Building the Kantorovich potential of four electrons on 8 sites of a body-centred cubic lattice

A finite lattice model has four electrons, at most one per site. With coordinates in units of 1/√3, the sites are A (4,4,0), B (1,1,1), C (3,3,1), D (0,0,2), E (4,0,2), F (2,2,2), G (1,1,3), H (3,1,3). The Coulomb pair energy 120/r is rounded to w = 120, 104, 73, 63, 60, 52, 48, 46, 40, 35 at squared distances r² = 1, 4/3, 8/3, 11/3, 4, 16/3, 19/3, 20/3, 9, 12. The mean occupations are ρ = A 0.9, B 0.6, C 0.8, D 0.4, E 0.2, F 0.5, G 0.3, H 0.3. A plan is a mixture of configurations (lists of occupied sites) with these means, and V is the least mean repulsion of any plan. No quantum state with these occupations has less.

The pair energies are
   B   C   D  E   F   G   H
A 48 120  35 46  60  40  48
B     73 120 63 120 104  73
C         48 63 120  60  73
D            52  73 120  63
E                73  63 120
F                   120 120
G                       104

Given any potential u on the sites, call a configuration's repulsion minus its sum of u its net energy. If c is the lowest of the 70 net energies, averaging gives V ≥ c + Σ u_i ρ_i. Start from u = 0. The lowest configuration is ADEF, so V ≥ c = 35 + 46 + 60 + 52 + 73 + 73 = 339.

If every lowest configuration has at most k electrons in a set S, but ρ(S) > k, raising u on S by δ gains δ(ρ(S) − k), until a fuller configuration ties. Each step scans many sets for an S with a large gain. It lists the configurations that are lowest, then one that ties with them soonest and its present net energy.
1. S = BCF has ρ = 1.9 but gets 1 from ADEF. ABEF has 2 there, at 410, so δ = 71. Now u = (0, 71, 71, 0, 0, 71, 0, 0), c = 268, V ≥ 402.9.
2. S = ACFGH has ρ = 2.8 but gets 2 from ABEF, ADEF. ABCH has 3 there, at 435 − 71 − 71 = 293, so δ = 25. Now u = (25, 71, 96, 0, 0, 96, 25, 25), c = 218, V ≥ 422.9.
3. S = CFG has ρ = 1.6 but gets 1 from ABCH, ABEF, ADEF. ABCG has 2 there, at 445 − 25 − 71 − 96 − 25 = 228, so δ = 10. Now u = (25, 71, 106, 0, 0, 106, 35, 25), c = 208, V ≥ 428.9.
4. S = BDFGH has ρ = 2.1 but gets 2 from ABCG, ABCH, ABEF, ADEF. ABFH has 3 there, at 469 − 25 − 71 − 106 − 25 = 242, so δ = 34. Now u = (25, 105, 106, 34, 0, 140, 69, 59), c = 140, V ≥ 432.3.
5. S = CF has ρ = 1.3 but gets 1 from ABCG, ABCH, ABEF, ABFH, ADEF. CDEF has 2 there, at 429 − 106 − 34 − 140 = 149, so δ = 9. Now u = (25, 105, 115, 34, 0, 149, 69, 59), c = 131, V ≥ 435.
6. S = ACF has ρ = 2.2 but gets 2 from ABCG, ABCH, ABEF, ABFH, ADEF, CDEF. ACDF has 3 there, at 456 − 25 − 115 − 34 − 149 = 133, so δ = 2. Now u = (27, 105, 117, 34, 0, 151, 69, 59), c = 127, V ≥ 435.4.

The lowest configurations can now be mixed into ρ, and such a plan attains the bound:
probability | configuration | repulsion | sum of u
0.3 | ABCG | 48 + 120 + 40 + 73 + 104 + 60 = 445 | 318
0.2 | ABCH | 48 + 120 + 48 + 73 + 73 + 73 = 435 | 308
0.2 | ACDF | 120 + 35 + 60 + 48 + 120 + 73 = 456 | 329
0.1 | ABFH | 48 + 60 + 48 + 120 + 73 + 120 = 469 | 342
0.1 | ADEF | 35 + 46 + 60 + 52 + 73 + 73 = 339 | 212
0.1 | CDEF | 48 + 63 + 120 + 52 + 73 + 73 = 429 | 302
Hence V = 0.3·445 + 0.2·435 + 0.2·456 + 0.1·469 + 0.1·339 + 0.1·429 = 435.4, which is 97.54 below the mean field, Σ_{i<j} w_ij ρ_i ρ_j = 532.94. Relative to that 97.54, the gap was 98.8% initially, 33% after step 1, 6.7% after step 3 and 0.41% after step 5.

A state with this density exceeds V by its mean net energy above c. The next configurations are ADFH (1 above), BCDH (8 above), BCEG (8 above), CDFH (9 above), BCGH (10 above) and ABDF (12 above), which ties with one other. So any state with this density, quantum or classical, whose repulsion is at most 435.5 has at least 90% of its probability on the seven lowest ones.